The Neumann gap of a polyomino of 18 squares

· · · · A ·
· B C D E ·
F G H I J K
L M N O P ·
Q · · R · ·

With ∂ψ/∂n = 0 on the boundary of these 18 unit squares, the continuum −∇² has λ₁ = 0. Bound λ₂. How good are the upper bounds from its area and moments?

Bounds are rounded outwards (lower ones down, upper ones up). Widths and ratios come from the printed bounds.

Let m be the mean of ψ on a square. Over adjacent pairs, Σ(m − m′)² ≤ ∫|∇ψ|², and the variance within the squares is at most ∫|∇ψ|²/π². Adding the variances between and within them gives 1/λ₂ ≤ 1/a + 1/π², where a is the gap of the squares' graph Laplacian.

Dropping BG, DI, EJ, LM, MN, NO and OP leaves a tree. Join every pair of squares by its path. By Cauchy–Schwarz, 18/a is at most the largest total length of the paths through one link.

link | smaller side | sizes | each side's summed distances to it | total length
HI | IJKOPR | 6, 12 | 8, 25 | 6×12 + 12×8 + 6×25 = 318
CH | ABCDE | 5, 13 | 7, 27 | 5×13 + 13×7 + 5×27 = 291
GH | FGLMQ | 5, 13 | 7, 27 | 5×13 + 13×7 + 5×27 = 291
CD | ADE | 3, 15 | 3, 41 | 3×15 + 15×3 + 3×41 = 213
FG | FLQ | 3, 15 | 3, 41 | 3×15 + 15×3 + 3×41 = 213
IJ | JKP | 3, 15 | 2, 40 | 3×15 + 15×2 + 3×40 = 195
DE | AE | 2, 16 | 1, 56 | 2×16 + 16×1 + 2×56 = 160
FL | LQ | 2, 16 | 1, 56 | 2×16 + 16×1 + 2×56 = 160
IO | OR | 2, 16 | 1, 42 | 2×16 + 16×1 + 2×42 = 132
AE | A | 1, 17 | 0, 72 | 17 + 72 = 89
LQ | Q | 1, 17 | 0, 72 | 17 + 72 = 89
OR | R | 1, 17 | 0, 58 | 17 + 58 = 75
JK | K | 1, 17 | 0, 56 | 17 + 56 = 73
JP | P | 1, 17 | 0, 56 | 17 + 56 = 73
BC | B | 1, 17 | 0, 46 | 17 + 46 = 63
GM | M | 1, 17 | 0, 46 | 17 + 46 = 63
HN | N | 1, 17 | 0, 38 | 17 + 38 = 55

So a ≥ 3/53 and λ₂ ≥ 0.0562. The full Laplacian has the diagonal (1, 2, 3, 3, 3, 2, 4, 4, 4, 4, 1, 3, 3, 3, 4, 2, 1, 1). With 0.244 taken off it, the pivots are 0.756, 1.76, 2.19, 2.30, 0.998, 1.76, 2.43, 2.43, 2.34, 1.64, 0.146, 1.86, 0.407, −11.7, 6.03, 2.13, 0.046, 0.045. Only N's is negative, so a > 0.244 and λ₂ ≥ 0.238. From above, try a bilinear ψ with these corner values:

  ·   ·   ·   · −17 −16   ·
  ·   7   4  −3 −13 −15   ·
 17  11   5  −3 −10 −14 −16
 18  15   7  −2  −9 −13 −16
 22  19   8  −3  −8 −11   ·
 23  24   ·  −7  −6   ·   ·

Summed from A to R, ∫|∇ψ|² = (48 + 168 + 340 + 456 + 82 + 168 + 352 + 448 + 300 + 102 + 40 + 150 + 588 + 604 + 220 + 88 + 76 + 66)/6 = 716, ∫ψ² = (8394 + 1722 + 190 + 2118 + 6124 + 8454 + 3424 + 334 + 1446 + 4812 + 7852 + 12396 + 5694 + 526 + 1198 + 3826 + 17458 + 1320)/36 = 7274/3 and ∫ψ = −1/4. Without its mean, ψ gives λ₂ ≤ 0.296. On triangles of diameter h, Crouzeix–Raviart elements with Liu's correction, and conforming linear ones, give these lower and upper bounds:

h | edges | lower | upper | width/upper | time
1 | 120 | 0.258 | 0.296 | 13% | 7 ms
1/2 | 456 | 0.268 | 0.283 | 5.3% | 10 ms
1/4 | 1776 | 0.2723 | 0.2776 | 1.9% | 30 ms
1/8 | 7008 | 0.2738 | 0.2759 | 0.76% | 0.2 s (also bounding λ₃ to λ₆)

From the picture's lower left corner, the centroid is (17/6, 7/3), the variances of x and y are 29/12 and 11/9, and their covariance is 1/2. So 3x + y, less its mean, gives λ₂ ≤ 0.386, which is 1.4 times the table's 0.2759. The disc of equal area (Szegő–Weinberger) gives 1.8412²π/18 ≤ 0.592, or 2.1 times.